Stability against breakup of charges (+3, +2, −2, −1, −2) of masses (10, 3, 1.5, 1, 1)

Five point charges move in continuous three-dimensional space, with H = Σ pᵢ²/2mᵢ + Σᵢ<ⱼ qᵢqⱼ/rᵢⱼ and ħ = 1. Particles 1 to 5 have charges +3, +2, −2, −1, −2 and masses 10, 3, 1.5, 1, 1. E is the bottom of the spectrum, at zero total momentum. Labels such as 13 name groups of particles. Is there a bound state, and by how much?

All bounds are rounded outwards (lower ones down, upper ones up), with T rounded up. Percentages come from the printed numbers and, except the first trial function's, are rounded down.

By the HVZ theorem the continuum starts at the lowest breakup into two fragments. A trial energy proves binding only against lower bounds on those. A fragment with no attraction counts as 0, and a pair with attraction −g/r and ν = 1/mᵢ + 1/mⱼ has −g²/(2ν). Triples are bounded below by a verified local energy (Barta) or by their pairs, and quadruples by a splitting into triples. Upper bounds come from Gaussians or from their own breakups. Rounded outwards:
13: g = 6, ν = 23/30, energy [−23.479, −23.478]
14: g = 3, ν = 1.1, energy [−4.091, −4.090]
15: g = 6, ν = 1.1, energy [−16.364, −16.363]
23: g = 4, ν = 1, energy −8
24: g = 2, ν = 4/3, energy −1.5
25: g = 4, ν = 4/3, energy −6
123: [−23.522, −23.478], not shown to be below its pair 13
124: [−4.099, −4.090], not shown to be below its pair 14
125: [−16.384, −16.363], not shown to be below its pair 15
134: [−24.050, −23.997], at least 2.2% below its pair 13
135: [−26.819, −26.687], at least 13% below its pair 13
145: [−16.995, −16.959], at least 3.6% below its pair 15
234: [−8.013, −8.000], not shown to be below its pair 23
235: [−8.014, −8.000], not shown to be below its pair 23
245: [−6.015, −6.000], not shown to be below its pair 25
1234: [−25.017, −24.978]
1235: [−32.450, −30.082]
1245: [−17.911, −17.863]
1345: [−26.891, −26.687]
2345: [−8.046, −8.000]

The breakups are:
fragments | their charges | energy
1235 + 4 | +1, −1 | [−32.450, −30.082]
134 + 25 | 0, 0 | [−30.050, −29.997]
245 + 13 | −1, +1 | [−29.494, −29.478]
135 + 24 | −1, +1 | [−28.319, −28.187]
1345 + 2 | −2, +2 | [−26.891, −26.687]
1234 + 5 | +2, −2 | [−25.017, −24.978]
145 + 23 | 0, 0 | [−24.995, −24.959]
234 + 15 | −1, +1 | [−24.377, −24.363]
123 + 45 | +3, −3 | [−23.522, −23.478]
1245 + 3 | +2, −2 | [−17.911, −17.863]
125 + 34 | +3, −3 | [−16.384, −16.363]
235 + 14 | −2, +2 | [−12.105, −12.090]
2345 + 1 | −3, +3 | [−8.046, −8.000]
124 + 35 | +4, −4 | [−4.099, −4.090]
345 + 12 | −5, +5 | 0
The lowest is 1235 + 4. If the lowest breakup has oppositely charged fragments, their 1/r tail binds them. So it's enough to get below the breakups whose fragments aren't oppositely charged, which lie at or above −30.050 (134 + 25). The fragments 1235 + 4 already do, so the system is bound whatever a trial function gives.

A first trial function is exp(−Σ aᵢⱼrᵢⱼ²), with a₁₃ = 17, a₁₄ = 0.24, a₁₅ = 0.057, a₂₃ = 0.031, a₂₄ = 0.011, a₂₅ = 2.5 and the rest zero. Its kinetic energy is (3/2)Σaν ≈ (3/2)(17 × 23/30 + 0.24 × 1.1 + 0.057 × 1.1 + 0.031 × 1 + 0.011 × 4/3 + 2.5 × 4/3) ≈ 25.1. Each ⟨1/r⟩ is √(8/(πΩ)), where Ω is the pair's resistance in a network of conductances aᵢⱼ: Ω₁₂ = 10.29, Ω₁₃ = 0.05875, Ω₁₄ = 4.004, Ω₁₅ = 10.23, Ω₂₃ = 10.31, Ω₂₄ = 13.39, Ω₂₅ = 0.3962, Ω₃₄ = 4.061, Ω₃₅ = 10.25, Ω₄₅ = 13.35. The potential energy is 6 × 0.4975 − 6 × 6.584 − 3 × 0.7975 − 6 × 0.4989 − 4 × 0.4970 − 2 × 0.4361 − 4 × 2.535 + 2 × 0.7919 + 4 × 0.4984 + 2 × 0.4367 ≈ −50.5. The total, about −25.4, is 22% short of −32.450.

Sums of such Gaussians, with every aᵢⱼ locally optimized as a random search adds terms, under a growing cap on their widths, give in ball arithmetic the upper bounds U. Margins are relative, and rounded down.
Gaussians | U | margin below −32.450 | below −30.082 (no proof) | seconds
1 | −25.4 | −21.8% | −15.6% | 0.1
4 | −29.4 | −9.40% | −2.27% | 0.4
12 | −29.8 | −8.17% | −0.938% | 1.3
35 | −29.986 | −7.60% | −0.320% | 2.8
100 | −29.997 | −7.56% | −0.283% | 6.3
300 | −30.675 | −5.47% | 1.97% | 28

The system is bound, as argued above. But U doesn't get below −32.450, so no least binding energy is proved. A separate splitting of H into triples gives E ≥ −35.49, so the binding energy is at most 5.41.

In the last trial state (⟨1/r⟩ is rounded so as to raise the energy, and ⟨r⟩ is uncertified):
pairs | qᵢqⱼ | ⟨1/r⟩ | ⟨r⟩ | ⟨r⟩ of the pair alone
12 | +6 | 1.8130 | 0.686 | –
13 | −6 | 7.2304 | 0.215 | 0.192
14 | −3 | 1.1038 | 1.34 | 0.550
15 | −6 | 3.0275 | 0.556 | 0.275
23 | −4 | 1.9775 | 0.692 | 0.375
24 | −2 | 1.1003 | 1.37 | 1.00
25 | −4 | 2.6414 | 0.560 | 0.500
34 | +2 | 1.0565 | 1.36 | –
35 | +4 | 2.3156 | 0.613 | –
45 | +2 | 0.96572 | 1.43 | –
Its potential energy is thus V ≤ −61.350, and its kinetic energy is found to be T ≤ 32.460/m₁ + 4.7676/m₂ + 27.015/m₃ + 0.73107/m₄ + 7.1000/m₅. For other masses the same state, best dilated, gives E ≤ −V²/(4T). That proves binding if it's below each breakup whose fragments don't have opposite charges, since a 1/r tail binds any that do. For a fragment of three or more, lighter particles keep the lower bound, and ones f times as heavy at worst multiply it by f. For example:
change | T | E ≤ | those breakups ≥ | verdict
m₁ × 0.8 | 31.488 | −29.88 | −30.05 (134 + 25) | undecided
m₁ × 1.25 | 30.028 | −31.33 | −36.07 (134 + 25) | undecided
m₂ × 0.8 | 31.074 | −30.28 | −29.70 (134 + 25) | bound
m₂ × 1.25 | 30.359 | −30.99 | −30.37 (134 + 25) | bound
m₃ × 0.8 | 35.179 | −26.74 | −30.05 (134 + 25) | undecided
m₃ × 1.25 | 27.075 | −34.75 | −36.07 (134 + 25) | undecided
m₄ × 0.8 | 30.860 | −30.49 | −30.05 (134 + 25) | bound
m₄ × 1.25 | 30.531 | −30.81 | −36.07 (134 + 25) | undecided
m₅ × 0.8 | 32.452 | −28.99 | −29.11 (134 + 25) | undecided
m₅ × 1.25 | 29.257 | −32.16 | −31.11 (134 + 25) | bound